Spectral gap of a quantum graph with 14 vertices and 15 wires

The wires are BE, CI, CL, DF, DG of length 1; GH, HJ of length 2; AB, AC, AD, BK, GM, HI, IJ, JN of length 4. The Hamiltonian is −d²/dx², with ψ continuous and outgoing slopes that add up to zero at each vertex, so λ₁ = 0. Bound the gap λ₂. Which wire's length matters most?

Bounds are rounded outwards (lower ones down, upper ones up). Percentages and ratios come from the printed bounds.

Cutting AB, BE, BK, CL, DF, GM or JN disconnects the graph, so rearrangement compares it only with an interval of the same length 41 (Nicaise): λ₂ ≥ π²/1681 ≥ 0.00587.

From above, take ψ linear on each wire, with A = 3, B = 10, C = −2, D = −2, E = 10, F = −2, G = −3, H = −4, I = −3, J = −5, K = 12, L = −2, M = −3, N = −6.

wire | ℓ | ∫ψ′² | ∫ψ | ∫ψ²
AB | 4 | 49/4 | 26 | 556/3
AC | 4 | 25/4 | 2 | 28/3
AD | 4 | 25/4 | 2 | 28/3
BE | 1 | 0 | 10 | 100
BK | 4 | 1 | 44 | 1456/3
CI | 1 | 1 | −5/2 | 19/3
CL | 1 | 0 | −2 | 4
DF | 1 | 0 | −2 | 4
DG | 1 | 1 | −5/2 | 19/3
GH | 2 | 1/2 | −7 | 74/3
GM | 4 | 0 | −12 | 36
HI | 4 | 1/4 | −14 | 148/3
HJ | 2 | 1/2 | −9 | 122/3
IJ | 4 | 1 | −16 | 196/3
JN | 4 | 1/4 | −22 | 364/3
all | 41 | 121/4 | −5 | 3442/3

With its mean removed, λ₂ ≤ (121/4)/(3442/3 − (−5)²/41) = 14883/564188 ≤ 0.02638.

On all such functions, ∫ψ′² − 0.024∫ψ² has the diagonal (0.654, 1.428, 2.202, 2.202, 0.992, 0.992, 1.694, 1.186, 1.428, 0.92, 0.218, 0.992, 0.218, 0.218) and the off-diagonals −1.004 for ℓ = 1, −0.508 for ℓ = 2 and −0.266 for ℓ = 4. Of its pivots 0.654, 1.32, 2.08, 2.08, 0.221, 0.499, 0.714, 0.825, 0.805, 0.343, −0.086, 0.383, 0.122, 0.053, one is negative, so these functions' gap exceeds 0.024. The rest of a general ψ vanishes at the vertices, adds its energy without a cross term, and costs at least π²/16. By Cauchy–Schwarz, 1/λ₂ ≤ 1/0.024 + 16/π², so λ₂ ≥ 0.02310. Dividing the wires into equal elements, the same two arguments give:

length | nodes | lower | upper | width/upper | time
1 | 40 | 0.025305 | 0.025371 | 0.26% | 3 ms
1/2 | 81 | 0.025313 | 0.025331 | 0.071% | 7 ms
1/4 | 163 | 0.0253160 | 0.0253201 | 0.016% | 30 ms
1/8 | 327 | 0.0253165 | 0.0253176 | 0.0043% | 80 ms

On a wire of length ℓ, a solution of energy k² is fixed by its end values, which allows an exact count. The number of levels below k² is Σ⌊kℓ/π⌋ plus the number of negative Gaussian pivots of the vertex matrix with diagonal Σ cot kℓ and off-diagonals −1/sin kℓ.

Here every kℓ is below π, so only the pivots count.

k | pivots, A to N | count
0.15911 | 4.06, 8.24, 13.1, 13.0, 1.35, 3.12, 4.39, 5.10, 4.95, 1.98, −0.747, 1.98, 0.627, 0.00017 | 1
0.15912 | 4.06, 8.24, 13.1, 13.0, 1.35, 3.12, 4.39, 5.10, 4.95, 1.98, −0.748, 1.98, 0.627, −0.00054 | 2

The count alone gives 0.0253159 ≤ λ₂ ≤ 0.0253192, and its lower bound is 4.3 times the first one. The elements' best lower and upper bounds are sharper, so in all 0.0253165 ≤ λ₂ ≤ 0.0253176.

Shortening a wire cannot lower λ₂. Here each in turn loses a length of 1/2.

wire | trial ψ at its vertices | new λ₂ ≥ | new λ₂ ≤ | change of midpoint
AB | 3, 10 | 0.027343 | 0.027344 | +8.0%
AC | 3, −2 | 0.025907 | 0.025908 | +2.3%
AD | 3, −2 | 0.025844 | 0.025845 | +2.1%
BK | 10, 12 | 0.027028 | 0.027029 | +6.8%
IJ | −3, −5 | 0.025575 | 0.025576 | +1.0%
CI | −2, −3 | 0.025858 | 0.025859 | +2.1%
DG | −2, −3 | 0.025804 | 0.025805 | +1.9%
GH | −3, −4 | 0.025578 | 0.025579 | +1.0%
HI | −4, −3 | 0.025473 | 0.025474 | +0.62%
HJ | −4, −5 | 0.025594 | 0.025595 | +1.1%
JN | −5, −6 | 0.025661 | 0.025662 | +1.4%
BE | 10, 10 | 0.026446 | 0.026447 | +4.5%
CL | −2, −2 | 0.025354 | 0.025355 | +0.15%
DF | −2, −2 | 0.025344 | 0.025345 | +0.11%
GM | −3, −3 | 0.025423 | 0.025424 | +0.42%

Among these, the largest rise is 8.0%, for AB.